Bounds on Be₂H⁷⁺ (line, R = 1.5 bohr) carried over from other molecules

Two electrons move in the continuum around fixed nuclei: Be(1), H and Be(2) lie on a line in that order, with spacing R, where R = 1.5. In atomic units Ĥ = h₁ + h₂ + 1/r₁₂, with h = −∇²/2 − 4/r_Be(1) − 1/r_H − 4/r_Be(2). Energies omit the nuclear repulsion, 2·4/1.5 + 16/3 ≈ 10.667. The point group is D∞h, of whose rotations about the z axis only multiples of 45° are used to sort the states. How well do certified results for other charges and sizes bound the energy E of its lowest singlet and triplet, with no new integral?

Bounds are rounded outwards (lower ones down, upper ones up), with L/κ and its weighted sum rounded down. Percentages come from the printed numbers.

Let another molecule have the certified lower bound L, and fit on some of these centres when enlarged κ times. Scaling gives κT − ΣZ/r + 1/r₁₂ ≥ L/κ with its charges Z, where T is the kinetic energy. Averaging over equivalent placings shares those charges out. From a library of solved molecules of comparable charge and size, a linear program picks some, with weights w that use no more repulsion than Ĥ has (Σw ≤ 1), and leave a share t = 1 − Σwκ ≥ 0 of T. If charges totalling z are still missing, they and tT are bounded like a hydrogenic atom, which costs z²/t for singlets and 5z²/(8t) for triplets. Then E is at least Σ wL/κ less that cost. Each row names a molecule, its charges and the centres that it is put on, and κ is the first two centres' distance here over that in the molecule (rounded up if irrational).

singlets of diatomics | L | κ | Z at Be(1) | Z at H | L/κ | w
BH⁴⁺ (5, 1) on Be(1), H | −22.698 | 1.5/3 = 0.5 | 2.5 | 1 | −45.396 | 5/11
BLi⁶⁺ (5, 3) on Be(1), H | −24.434 | 1.5/2.5 = 0.6 | 2.5 | 3 | −40.724 | 7/44
NH⁶⁺ (7, 1) on Be(1), H | −45.582 | 1.5/2.5 = 0.6 | 3.5 | 1 | −75.970 | 3/44
N₂¹²⁺ (7, 7) on Be(1), Be(2) | −57.682 | 3/1.5 = 2 | 7 | 0 | −28.841 | 7/22
weighted sum |  | 1 | 4 | 1 | −41.4699 | 1

No charge is missing, so E ≥ −41.4699.

singlets of up to three centres | L | κ | Z at Be(1) | Z at H | L/κ | w
BLiH⁷⁺ (5, 1, 3) on Be(1), H, Be(2) | −25.371 | 1.5/1.5 = 1 | 4 | 1 | −25.371 | 1
weighted sum |  | 1 | 4 | 1 | −25.3710 | 1

No charge is missing, so E ≥ −25.3710. From above, the library's best singlet trial function for this shape, that of Li₂H⁵⁺ (3, 1, 3) on Be(1), H, Be(2), with κ = 0.75, has T ≤ 8.970, 1/r₁₂ ≤ 0.254 and Σ1/r ≥ 3.244 at Be(1)/Be(2) and 1.013 at H, so E ≤ 8.970/0.75² + (0.254 − 8·3.244 − 1.013)/0.75 ≤ −19.668.

triplets of diatomics | L | κ | Z at Be(1) | Z at H | L/κ | w
BH⁴⁺ (5, 1) on Be(1), H | −15.453 | 1.5/3 = 0.5 | 2.5 | 1 | −30.906 | 5/11
BLi⁶⁺ (5, 3) on Be(1), H | −19.815 | 1.5/2.5 = 0.6 | 2.5 | 3 | −33.025 | 7/44
NH⁶⁺ (7, 1) on Be(1), H | −30.191 | 1.5/2.5 = 0.6 | 3.5 | 1 | −50.319 | 3/44
N₂¹²⁺ (7, 7) on Be(1), Be(2) | −57.681 | 3/1.5 = 2 | 7 | 0 | −28.841 | 7/22
weighted sum |  | 1 | 4 | 1 | −31.9097 | 1

No charge is missing, so E ≥ −31.9097.

triplets of up to three centres | L | κ | Z at Be(1) | Z at H | L/κ | w
BLiH⁷⁺ (5, 1, 3) on Be(1), H, Be(2) | −20.699 | 1.5/1.5 = 1 | 4 | 1 | −20.699 | 1
weighted sum |  | 1 | 4 | 1 | −20.6990 | 1

No charge is missing, so E ≥ −20.6990. From above, the library's best triplet trial function for this shape, that of Li₂H⁵⁺ (3, 1, 3) on Be(1), H, Be(2), with κ = 0.75, has T ≤ 8.970, 1/r₁₂ ≤ 0.254 and Σ1/r ≥ 3.244 at Be(1)/Be(2) and 1.013 at H, so E ≤ 8.970/0.75² + (0.254 − 8·3.244 − 1.013)/0.75 ≤ −19.668.

Solving this system directly shows the losses. In brackets is each bound's distance from the direct upper bound, relative to the ionization energy (the ion's ground energy, from a separate trial function, less this level's upper bound: −10.009 + 19.678 = 9.669 for ¹Σg⁺, −10.009 + 19.678 = 9.669 for ³Σu⁺):

spin | direct enclosure | direct, without electron repulsion | carried lower bounds | carried upper bound
singlet | [−19.6786329, −19.6786257] | −20.030 (3.6%) | −41.4699 (225%), −25.3710 (59%) | −19.668 (0.11%)
triplet | [−19.6786456, −19.6786167] | −20.027 (3.6%) | −31.9097 (126%), −20.6990 (11%) | −19.668 (0.11%)